Entropy of a four-state model with exclusions on the square lattice

Each site of the infinite square lattice is in one of the states a, b, c, d. Nearest neighbours may not form the pairs cd or dd, in either order. All allowed configurations have weight 1. Bound κ = lim Z^(1/N), where Z sums these weights on a rectangle of N sites with free boundaries. The entropy per site is ln κ.

Bounds are rounded outwards (lower ones down, upper ones up), and the gaps between them come from the printed numbers.

Let λₙ and μₙ be the growth factors of Z per row on an open strip and on a cylinder, with rows of n sites. Building Z column by column instead uses a matrix S that is symmetric, because the weights are mirror symmetric. Rayleigh's principle for S, with half of a strip as trial vector, gives κ^(n−m) ≥ λₙ/λₘ for odd m < n, and tr Sⁿ gives κⁿ ≤ μₙ for even n (Calkin–Wilf).

Each growth factor is the top eigenvalue of a transfer matrix T. Rows equivalent under spatial symmetry or exchanging a with b form one class, as do those joined by a slash, which continue alike. Entry (i, j) sums the weights of all rows of class j that can follow one of class i. Rows that are forbidden, or that nothing can follow, are left out.

Strip of 1, on a, c, d: T = [2 1 1; 2 1 0; 2 0 0] has the characteristic factor x² − 4x + 2, so λ₁ = 2 + √2 ≈ 3.4142.
Strip of 2, on aa/ab, ac, ad, cc: T = [4 4 4 1; 4 4 2 1; 4 2 2 0; 4 4 0 1] has the characteristic factor x³ − 11x² − 2x + 36, so λ₂ ≈ 10.880. Closing it changes nothing, so μ₂ = λ₂.
Strip of 3, on aaa/aab/aba, aac/abc, aad/abd, aca/acb, acc, ada/adb, cac, cad, ccc, dad: T = [8 8 8 4 4 4 2 4 1 2; 8 8 4 4 4 4 2 2 1 0; 8 4 4 4 2 4 0 0 0 0; 8 8 8 4 4 0 2 4 1 2; 8 8 4 4 4 0 2 2 1 0; 8 8 8 0 0 0 2 4 0 2; 8 8 0 4 4 4 2 0 1 0; 8 4 0 4 2 4 0 0 0 0; 8 8 0 4 4 0 2 0 1 0; 8 0 0 4 0 4 0 0 0 0] maps (48, 42, 30, 44, 38, 34, 37, 27, 33, 20) to (1679, 1465, 1060, 1543, 1329, 1182, 1291, 940, 1155, 696), so 1182/34 ≤ λ₃ ≤ 1060/30. Numerically, λ₃ ≈ 34.980.
Cylinder of 3, on aaa/aab, aac/abc, aad/abd, acc, ccc: T = [8 12 12 6 1; 8 12 8 6 1; 8 8 8 2 0; 8 12 4 6 1; 8 12 0 6 1] has the characteristic factor x³ − 35x² + 48x + 648, so μ₃ ≈ 32.946.
Strip of 4, on aaaa/aaab/aaba/aabb/abab/abba, aaac/aabc/abac/abbc, aaad/aabd/abad/abbd, aaca/aacb/abca/abcb, aacc/abcc, aada/aadb/abda/abdb, acac/acbc, acad/acbd, acca/accb, accc, adac/adbc, adad/adbd, caac/cabc, caad/cabd, cacc, ccad, cccc, daad/dabd: T = [16 16 16 16 8 16 8 8 4 4 8 8 4 8 4 4 1 4; 16 16 8 16 8 16 8 4 4 4 8 4 4 4 4 2 1 0; 16 8 8 16 4 16 4 4 4 2 4 4 0 0 0 0 0 0; 16 16 16 16 8 8 8 8 4 4 4 4 4 8 4 4 1 4; 16 16 8 16 8 8 8 4 4 4 4 0 4 4 4 2 1 0; 16 16 16 8 4 8 4 4 0 0 4 4 4 8 2 2 0 4; 16 16 8 16 8 8 8 4 4 4 4 4 4 4 4 2 1 0; 16 8 8 16 4 8 4 4 4 2 4 4 0 0 0 0 0 0; 16 16 16 16 8 0 8 8 4 4 0 0 4 8 4 4 1 4; 16 16 8 16 8 0 8 4 4 4 0 0 4 4 4 2 1 0; 16 16 8 8 4 8 4 4 0 0 4 4 4 4 2 2 0 0; 16 8 8 8 0 8 4 4 0 0 4 4 0 0 0 0 0 0; 16 16 0 16 8 16 8 0 4 4 8 0 4 0 4 0 1 0; 16 8 0 16 4 16 4 0 4 2 4 0 0 0 0 0 0 0; 16 16 0 16 8 8 8 0 4 4 4 0 4 0 4 0 1 0; 16 8 0 16 4 8 4 0 4 2 4 0 0 0 0 0 0 0; 16 16 0 16 8 0 8 0 4 4 0 0 4 0 4 0 1 0; 16 0 0 16 0 16 0 0 4 0 0 0 0 0 0 0 0 0] maps (58, 51, 37, 53, 46, 40, 47, 34, 48, 42, 35, 26, 44, 32, 40, 29, 36, 23) to (6524, 5710, 4148, 5960, 5146, 4494, 5250, 3828, 5396, 4686, 3978, 2944, 4988, 3612, 4528, 3292, 4068, 2608), so 4686/42 ≤ λ₄ ≤ 3978/35. Numerically, λ₄ ≈ 112.39.
Cylinder of 4, on aaaa/aaab/aabb/abab, aaac/aabc/abac, aaad/aabd/abad, aacc/abcc, acac/acbc, acad/acbd, accc, adad/adbd, cccc: T = [16 32 32 16 8 16 8 8 1; 16 32 24 16 8 12 8 4 1; 16 24 24 8 4 8 2 4 0; 16 32 16 16 8 8 8 0 1; 16 32 16 16 8 8 8 4 1; 16 24 16 8 4 8 2 4 0; 16 32 8 16 8 4 8 0 1; 16 16 16 0 4 8 0 4 0; 16 32 0 16 8 0 8 0 1] maps (43, 39, 29, 35, 36, 27, 32, 21, 29) to (4597, 4173, 3108, 3749, 3833, 2876, 3409, 2220, 3069), so 2220/21 ≤ μ₄ ≤ 3108/29. Numerically, μ₄ ≈ 106.90.

Each eigenvalue lies between a Rayleigh quotient and the largest ratio (Tv)ᵢ/vᵢ of a positive vector (Collatz–Wielandt), and what follows uses those enclosures unrounded, or the exact values. The table takes the best m, and gives the least gap so far in ln κ over the entropy, Δ ≈ 1.17 per site. The time at n = 5 includes finding μ₅.
n | m | κ ≥ | κ ≤ | gap/Δ | time
2 | 1 | 3.1865 | 3.2985 | 3.0% | <0.01 s
3 | 1 | 3.2008 | – | 2.6% | <0.01 s
4 | 3 | 3.2129 | 3.2155 | 0.069% | <0.01 s
5 | 3 | 3.2131 | – | 0.064% | 0.01 s
6 | 5 | 3.21331 | 3.21342 | 0.0029% | 0.05 s
7 | 5 | 3.213316 | – | 0.0028% | 0.05 s
8 | 7 | 3.2133204 | 3.2133260 | 0.00015% | 2 s
9 | 7 | 3.2133205 | – | 0.00015% | 2 s

Parity matters here: λ₃/λ₂ = 3.2151 exceeds κ and μ₃^(1/3) = 3.2058 is below κ.

Altogether 3.2133205 ≤ κ ≤ 3.2133260, so 1.1673048 ≤ ln κ ≤ 1.1673066. With activities exp(∓0.005) for state c, μ₈ gives κ ≤ 3.2095993 and κ ≤ 3.2170786. By convexity, with κ ≥ 3.2133205, its share ρ of the sites obeys 0.2317 ≤ ρ ≤ 0.2338.